⁴²K in the s1/2–d3/2–f7/2 shell model with pairing and quadrupole forces

⁴²K is modelled as five protons and nine neutrons outside an inert ²⁸Si core, in the finite basis of the orbits 1s1/2, 0d3/2 and 0f7/2 at ε = 0, 1.3 and 3.6 MeV. They interact only through isovector pairing of time-reversed states, with G = 0.6 MeV (so that a J = 0 pair in one orbit gains (j + ½)G), and the force −0.25 MeV·(r₁r₂/b²)² P₂(cos θ₁₂) between distinct nucleons, for oscillator orbitals of length b. Bound the ground-state energy E, the lowest of 321,802 levels.

Bounds are rounded outwards (lower ones down, upper ones up). Gaps come from the printed numbers, and each set of other percentages is rounded to sum to 100%, counting any unlisted rest.

Some diagonal elements of the interaction V, in MeV:
d3/2–d3/2, J = 0…3: −1.81, −0.12, 0.37, −0.12
d3/2–f7/2, J = 2…5: −0.56, 0.19, 0.49, −0.26 (T = 0) and −0.56, 0.19, 0.49, −0.26 (T = 1)
f7/2–f7/2, J = 0…7: −3.61, −0.98, −0.56, −0.06, 0.40, 0.63, 0.40, −0.56
Between J = 0 pairs in s1/2, d3/2, f7/2, V ≈ [−0.60, −1.56, −1.20; −1.56, −1.81, −1.70; −1.20, −1.70, −3.61].

Average over all determinants of protons (s1/2)² (d3/2)³, neutrons (s1/2)² (d3/2)⁴ (f7/2)³. Pair counts times means of the unrounded V, isospin 0 then 1, are 3·0 + 3·(−0.600) for s1/2–s1/2, 7·(−0.250) + 21·0.250 for s1/2–d3/2, 7.5·(−0.122) + 13.5·0.004 for d3/2–d3/2 and 3·0.086 for f7/2–f7/2, with a mean of 0 for the other 33 pairs. With Σε = 19.9, this centroid gives E ≤ 21.00.

H is the sum over 91 pairs of V + (ε₁ + ε₂)/13, whose lowest eigenvalues, with their (J, T), are at least −4.981 (0⁺, 1), −0.939 (1⁺, 0), −0.814 (0⁺, 1), −0.422 (1⁺, 0), −0.186 (2⁻, 0) and −0.186 (2⁻, 1). So E ≥ 91·(−4.981) ≥ −453.28. By Yang's bound one pair state holds at most 14·16/(2·28) = 4 pairs, so filling the multiplets gives E ≥ 12·(−4.981) + 12·(−0.939) + 12·(−0.814) + 12·(−0.422) + 20·(−0.186) + 23·(−0.186) ≥ −93.87.

Minimizing ⟨H⟩ over two-body density matrices that obey necessary conditions gives a lower bound. Coupled to good angular momentum, the matrix has 47 entries, with ⟨T²⟩ ≥ 6. D, Q and G require ⟨O†O⟩ ≥ 0 for O = aa, a†a† and a†a, and T1 and T2 require ⟨O†O + OO†⟩ ≥ 0 for a†a†a† and a†a†a, in blocks labelled by the rank, parity and isospin of O. Where a row's optimum clearly violates a block not yet imposed, one is named. The last row gives up isospin averaging, to fix exactly Z = 5 valence protons.
conditions | blocks, largest size | E ≥ | gap | violated eigenvalue | time
D | 18, 4 | −453.27 | 4730% | G(1⁺, 0): −6.6 | 30 ms
DQ | 36, 4 | −452.81 | 4725% | G(1⁺, 0): −6.0 | 70 ms
DG | 42, 5 | −12.38 | 240% | Q(1⁺, 0): −0.057 | 80 ms
DQG | 60, 5 | −12.29 | 239% | T2(5/2⁻, 1/2): −0.36 | 90 ms
+T1 | 93, 13 | −2.88 | 143% | T2(3/2⁻, 1/2): −0.13 | 0.2 s
+T2 | 132, 38 | 2.96 | 84% | – | 0.8 s
+sharp Z | 144, 76 | 5.04 | 63% | – | 5 s
From above, Hartree–Fock (0.2 s) gives 16.21 and diagonalization in the better parity sector (160,958 states, 29 s) gives 11.18. So 5.04 ≤ E ≤ 11.18 MeV, with the lower bound from the +sharp Z row, whose own certificate isn't printed. Gaps to that upper bound are shares of 9.82 MeV, the trial state's gain below the centroid.

In the trial state, the DQG certificate's squares make up its gap of 23.47 MeV (G 66%, T² 17%, Q 11%, D 6%). Of its 24 G blocks, these matter most. Listed, from unrounded values, are the lowest eigenvalue at the DQ optimum, the MeV lost if the block is dropped, its squares' value in the trial state, and the main transitions in its leading square (where that is well determined).
block | eigenvalue | loss | value | transitions
(1⁺, 0) | −6.00 | 10 | 0.44 | 94% f7/2→f7/2
(3⁺, 0) | −6.00 | 6.0 | 0.36 | 99% f7/2→f7/2
(0⁺, 0) | 7.00 | 2.7 | 2.79 | –
(4⁻, 0) | −6.00 | 2.3 | 0.67 | 53% f7/2→s1/2, 29% s1/2→f7/2, 12% f7/2→d3/2
(3⁻, 0) | −6.00 | 2.2 | 0.39 | 60% f7/2→s1/2, 29% f7/2→d3/2, 8% s1/2→f7/2
(1⁺, 1) | −1.67 | 2.0 | 5.07 | 40% d3/2→d3/2, 28% d3/2→s1/2, 28% s1/2→d3/2
(2⁺, 0) | −6.00 | 1.4 | 3.53 | 51% d3/2→s1/2, 36% f7/2→f7/2, 13% d3/2→d3/2
(0⁺, 1) | 2.67 | 1.3 | 1.69 | 61% f7/2→f7/2, 26% d3/2→d3/2, 13% s1/2→s1/2

The orbits' occupations (uncertified), and the number of pairs in the fullest J = 0 isotriplet, with I the total spin:
optimum | s1/2 | d3/2 | f7/2 | pairs | ⟨I²⟩
DQ | 2.00 | 4.00 | 8.00 | 91.00 | −1710.0
DQG | 2.15 | 4.22 | 7.63 | 4.55 | 0.0
+T1 | 3.04 | 4.68 | 6.28 | 4.13 | 0.0
+T2 | 3.19 | 4.73 | 6.08 | 3.43 | 2.5
Hartree–Fock | 3.45 | 5.55 | 5.00 | 2.26 | 33.9
diagonalization | 3.15 | 4.94 | 5.91 | 3.51 | 0

With ⟨H⟩ ≤ 11.18 added, the last rung proves that the lowest state has, on average, 0.81 to 4.00 nucleons in s1/2, 2.04 to 7.41 in d3/2 and 3.45 to 8.98 in f7/2.